Tangent bounds for a 3D quantum dot with 13 electrons (12 up, 1 down) at coupling 1

In the 3D continuum and in oscillator units, 13 electrons (12 up, 1 down) have H = Σ (pᵢ² + rᵢ²)/2 + Σ 1/rᵢⱼ, with 78 pairs. Bound the lowest energy E.

Final and intermediate bounds are rounded outwards (lower ones down, upper ones up), with their coefficients rounded in the safe direction. Gaps come from the printed bounds.

1. No repulsion. The shells hold 1, 3, 6, 2 up and 1 down, with 21 quanta in all, so E ≥ 21 + 39/2 = 40.5.

2. One tangent. 1/r is convex in r², so 1/r ≥ 3/(2d) − r²/(2d³) for any d > 0, which leaves a solvable oscillator. The sum of rᵢⱼ² is the particle number times the sum of squared distances from the centre of mass, so only the relative modes soften, to a frequency Ω. Here Ω² = 1 − 13/d³ and the constant is 117/d. Filling shells, the relative modes give at least 39Ω. At and near the optimized d:
d = 2.7: Ω = √(1 − 13/2.7³) ≥ 0.5826 and E ≥ 3/2 + 39·0.5826 + 117/2.7 ≥ 67.55
d = 3: Ω = √(1 − 13/3³) ≥ 0.7200 and E ≥ 3/2 + 39·0.7200 + 117/3 = 68.58
d = 3.8: Ω = √(1 − 13/3.8³) ≥ 0.8735 and E ≥ 3/2 + 39·0.8735 + 117/3.8 ≥ 66.35

3. A tangent for each kind of pair. Take d = 2.7 for the twelve ↑↓ pairs and 3.1 for the 66 ↑↑ pairs.
The ↑ and ↓ clouds oscillate against each other at √(1 − 13/2.7³) ≥ 0.5826.
Within ↑ there are at least 75/2 quanta with zero-point motion, at √(1 − 12/3.1³ − 1/2.7³) ≥ 0.7391.
E ≥ 3/2 + (3/2)·0.5826 + (75/2)·0.7391 + 18/2.7 + 99/3.1 ≥ 68.69.

4. Onsager's smearing. Smear each electron over a ball of radius 0.43R, which can only lower the repulsion, and add an opposite ball of charge 13 and radius R at their centre of mass. The field's energy is positive, a ball's own is 0.6Q²/radius, and the big one's potential at a distance s is at least 13(3R² − s²)/(2R³). So Σ 1/rᵢⱼ ≥ C/R − Σ rᵢⱼ²/(2R³), with C = 1.5·13² − 0.3·13²·0.43² − 0.6·13² − 0.6·13/0.43 ≥ 124.5, where step 2 had 117.
R = 2.95: Ω = √(1 − 13/2.95³) ≥ 0.7025 and E ≥ 3/2 + 39·0.7025 + 124.5/2.95 ≥ 71.10

5. A determinant. Fill the unit oscillator's orbitals, labelled by Cartesian quanta: (0,0,0) (1,0,0) (0,1,0) (0,0,1) (2,0,0) (1,1,0) (1,0,1) (0,2,0) (0,1,1) (0,0,2) (2,1,0) (1,1,1) for spin up; (0,0,0) for spin down. The pair distribution follows from the form factors ⟨a|e^(ik·r)|b⟩, quoted without e^(−x/2), where x = k²/2. Each mode contributes the Laguerre polynomial Lₙ(y) on the diagonal, and the squared modulus (m!/n!)y^(n−m)[Lₘ^(n−m)(y)]² between m < n quanta, with y half the square of that component of k.
Averaged over directions, the square of the diagonal form factors' sum is 169 − 182x + 1103x²/15 − 1457x³/105 + 401x⁴/315 − 188x⁵/3465 + 67x⁶/60060.
Exchange removes the sum of all squared moduli, 12 + 5.8x² − 20x³/21 + 19x⁴/70 − x⁵/693 + 67x⁶/60060 (spin up) and 1 (spin down).
Halving the rest, Σ⟨e^(ik·rᵢⱼ)⟩ = (78 − 91x + 508x²/15 − 1357x³/210 + 631x⁴/1260 − 61x⁵/2310)e^(−x). By Fourier transformation, xʲe^(−x) adds to ⟨rˢ⟩ the Gaussian's value times (−s/2)(1 − s/2)…(j − 1 − s/2).
In Σ⟨1/rᵢⱼ⟩ the powers of x count as 1, 1/2, 3/4, 15/8, … times √(2/π), which gives (78 − 91/2 + 25.4 − 1357/112 + 631/192 − 549/704)·√(2/π) ≤ 38.531.
No particle can lose a quantum, so the centre of mass is in its ground state, and the relative motion has the oscillator energy 21 + 18 = 39, half of it kinetic.

6. The upper bound. Stretching only the relative coordinates by t gives ⟨H⟩ ≤ 3/2 + 39/(2t²) + 39t²/2 + 38.531/t. At t = 1.22, E ≤ 75.21.

Result: 71.10 ≤ E ≤ 75.21. Relative to the trial energy's rise above step 1, 34.71, the gaps are 19.1% (one tangent), 18.8% (tangents by spin) and 11.8% (Onsager). The trial state's pairs have an rms distance of 1.22·√(13·39/78) ≈ 3.11 and a mean 1/r of 0.405, where step 2's tangent at d = 3 credits them with 0.321.

The smearing and the same determinant at other couplings, with gaps relative to the upper bound's rise above 81/2:
Coupling 0.2: 47.076 ≤ 3/2 + 39·√(1 − 2.6/2.6³) + 24.9/2.6 ≤ E ≤ 3/2 + (39/2)(1.05² + 1/1.05²) + 7.7062/1.05 ≤ 48.026, a gap of 12.6%
Coupling 0.6: 59.492 ≤ 3/2 + 39·√(1 − 7.8/2.8³) + 74.7/2.8 ≤ E ≤ 3/2 + (39/2)(1.14² + 1/1.14²) + 23.1186/1.14 ≤ 62.127, a gap of 12.2%
Coupling 1.5: 84.70 ≤ 3/2 + 39·√(1 − 19.5/3.15³) + 186.75/3.15 ≤ E ≤ 3/2 + (39/2)(1.3² + 1/1.3²) + 57.7965/1.3 ≤ 90.46, a gap of 11.5%
Coupling 2.5: 109.61 ≤ 3/2 + 39·√(1 − 32.5/3.5³) + 311.25/3.5 ≤ E ≤ 3/2 + (39/2)(1.47² + 1/1.47²) + 96.3275/1.47 ≤ 118.20, a gap of 11.1%
Coupling 5: 163.37 ≤ 3/2 + 39·√(1 − 65/4.2³) + 622.5/4.2 ≤ E ≤ 3/2 + (39/2)(1.77² + 1/1.77²) + 192.655/1.77 ≤ 177.67, a gap of 10.4%